Envelope bounds from Coulomb and oscillator tangents

(a) A particle in two dimensions has H = −∇² + V with V = r/2 + (1/2) ln r (ħ²/2m = 1). E(n, ℓ) is the level with n radial nodes and angular momentum ℓ. Enclose E(0, 2), E(1, 0) and E(1, 5).
(b) As in (a), with V = r/2 + 2 ln r.
(c) As in (a), with V = r/2 + 4 ln r.

Bounds are rounded outwards (lower ones down, upper ones up). Percentage gaps come from the rounded numbers as printed.

(a) Here V′ = 1/2 + 1/(2r), and
  (r²V′)′ = 1/2 + r ≥ 0
  (V′/r)′ = −1/r³ − 1/(2r²) ≤ 0
So V is convex in −1/r and concave in r². It lies above each tangent A − Z/r, with levels A − Z²/(2n + 2ℓ + 1)², and below each tangent B + ω²r², with levels B + ω(4n + 2ℓ + 2).

E(0, 2). The best Coulomb contact solves r³V′ = 25/2, near r = 2.63. At r = 5/2, Z = r²V′ = 35/8 and A = V + rV′ = 3 + ln(5/2)/2, so E ≥ 3 + ln(5/2)/2 − (7/8)² > 2.69. For the oscillator r³V′ = 18 near 3.00. At r = 3, ω² = V′/(2r) = 1/9 and B = V − rV′/2 = 1/2 + (1/2) ln 3, so E ≤ 1/2 + (1/2) ln 3 + 6√(1/9) = 5/2 + (1/2) ln 3 < 3.05.

E(1, 0). The best Coulomb contact solves r³V′ = 9/2, near r = 1.79. At r = 2, Z = r²V′ = 3 and A = V + rV′ = 5/2 + (1/2) ln 2, so E ≥ 5/2 + (1/2) ln 2 − 1² = 3/2 + (1/2) ln 2 > 1.84. For the oscillator r³V′ = 18 near 3.00. At r = 3, ω² = V′/(2r) = 1/9 and B = V − rV′/2 = 1/2 + (1/2) ln 3, so E ≤ 1/2 + (1/2) ln 3 + 6√(1/9) = 5/2 + (1/2) ln 3 < 3.05.

E(1, 5). The best Coulomb contact solves r³V′ = 169/2, near r = 5.21. At r = 5, Z = r²V′ = 15 and A = V + rV′ = 11/2 + (1/2) ln 5, so E ≥ 11/2 + (1/2) ln 5 − (15/13)² > 4.97. For the oscillator r³V′ = 128 near 6.03. At r = 6, ω² = V′/(2r) = 7/144 and B = V − rV′/2 = 5/4 + (1/2) ln 6, so E ≤ 5/4 + (1/2) ln 6 + 16√(7/144) < 5.68.

The bounds, and their gap as a share of the state's kinetic energy, are
level | lower | upper | numerical (uncertified) | kinetic energy (uncertified) | gap
E(0, 2) | 2.69 | 3.05 | 2.936 | 0.977 | 37%
E(1, 0) | 1.84 | 3.05 | 2.751 | 0.945 | 128%
E(1, 5) | 4.97 | 5.68 | 5.476 | 1.71 | 42%

(b) Here V′ = 1/2 + 2/r, and
  (r²V′)′ = 2 + r ≥ 0
  (V′/r)′ = −4/r³ − 1/(2r²) ≤ 0
So V is convex in −1/r and concave in r².

E(0, 2). The best Coulomb contact solves r³V′ = 25/2, near r = 2.04. At r = 2, Z = r²V′ = 6 and A = V + rV′ = 4 + 2 ln 2, so E ≥ 4 + 2 ln 2 − (6/5)² = 64/25 + 2 ln 2 > 3.94. For the oscillator r³V′ = 18 near 2.38. At r = 5/2, ω² = V′/(2r) = 13/50 and B = V − rV′/2 = 2 ln(5/2) − 3/8, so E ≤ 2 ln(5/2) − 3/8 + 6√(13/50) < 4.52.

E(1, 0). The best Coulomb contact solves r³V′ = 9/2, near r = 1.30. At r = 4/3, Z = r²V′ = 32/9 and A = V + rV′ = 10/3 + 2 ln(4/3), so E ≥ 10/3 + 2 ln(4/3) − (32/27)² > 2.50. For the oscillator r³V′ = 18 near 2.38. At r = 5/2, ω² = V′/(2r) = 13/50 and B = V − rV′/2 = 2 ln(5/2) − 3/8, so E ≤ 2 ln(5/2) − 3/8 + 6√(13/50) < 4.52.

E(1, 5). The best Coulomb contact solves r³V′ = 169/2, near r = 4.47. At r = 9/2, Z = r²V′ = 153/8 and A = V + rV′ = 13/2 + 2 ln(9/2), so E ≥ 13/2 + 2 ln(9/2) − (153/104)² > 7.34. For the oscillator r³V′ = 128 near 5.26. At r = 5, ω² = V′/(2r) = 9/100 and B = V − rV′/2 = 1/4 + 2 ln 5, so E ≤ 1/4 + 2 ln 5 + 16√(9/100) = 101/20 + 2 ln 5 < 8.27.

The bounds, and their gap as a share of the state's kinetic energy, are
level | lower | upper | numerical (uncertified) | kinetic energy (uncertified) | gap
E(0, 2) | 3.94 | 4.52 | 4.264 | 1.57 | 37%
E(1, 0) | 2.50 | 4.52 | 3.813 | 1.54 | 131%
E(1, 5) | 7.34 | 8.27 | 7.919 | 2.27 | 41%

(c) Here V′ = 1/2 + 4/r, and
  (r²V′)′ = 4 + r ≥ 0
  (V′/r)′ = −8/r³ − 1/(2r²) ≤ 0
So V is convex in −1/r and concave in r².

E(0, 2). The best Coulomb contact solves r³V′ = 25/2, near r = 1.61. At r = 5/3, Z = r²V′ = 145/18 and A = V + rV′ = 17/3 + 4 ln(5/3), so E ≥ 17/3 + 4 ln(5/3) − (29/18)² > 5.11. For the oscillator r³V′ = 18 near 1.91. At r = 2, ω² = V′/(2r) = 5/8 and B = V − rV′/2 = 4 ln 2 − 3/2, so E ≤ 4 ln 2 − 3/2 + 6√(5/8) < 6.02.

E(1, 0). The best Coulomb contact solves r³V′ = 9/2, near r = 1.00. At r = 1, Z = r²V′ = 9/2 and A = V + rV′ = 5, so E ≥ 5 − (3/2)² = 11/4 = 2.75. For the oscillator r³V′ = 18 near 1.91. At r = 2, ω² = V′/(2r) = 5/8 and B = V − rV′/2 = 4 ln 2 − 3/2, so E ≤ 4 ln 2 − 3/2 + 6√(5/8) < 6.02.

E(1, 5). The best Coulomb contact solves r³V′ = 169/2, near r = 3.79. At r = 4, Z = r²V′ = 24 and A = V + rV′ = 8 + 4 ln 4, so E ≥ 8 + 4 ln 4 − (24/13)² = 776/169 + 4 ln 4 > 10.13. For the oscillator r³V′ = 128 near 4.52. At r = 5, ω² = V′/(2r) = 13/100 and B = V − rV′/2 = 4 ln 5 − 3/4, so E ≤ 4 ln 5 − 3/4 + 16√(13/100) < 11.46.

The bounds, and their gap as a share of the state's kinetic energy, are
level | lower | upper | numerical (uncertified) | kinetic energy (uncertified) | gap
E(0, 2) | 5.11 | 6.02 | 5.570 | 2.46 | 37%
E(1, 0) | 2.75 | 6.02 | 4.767 | 2.43 | 135%
E(1, 5) | 10.13 | 11.46 | 10.876 | 3.09 | 43%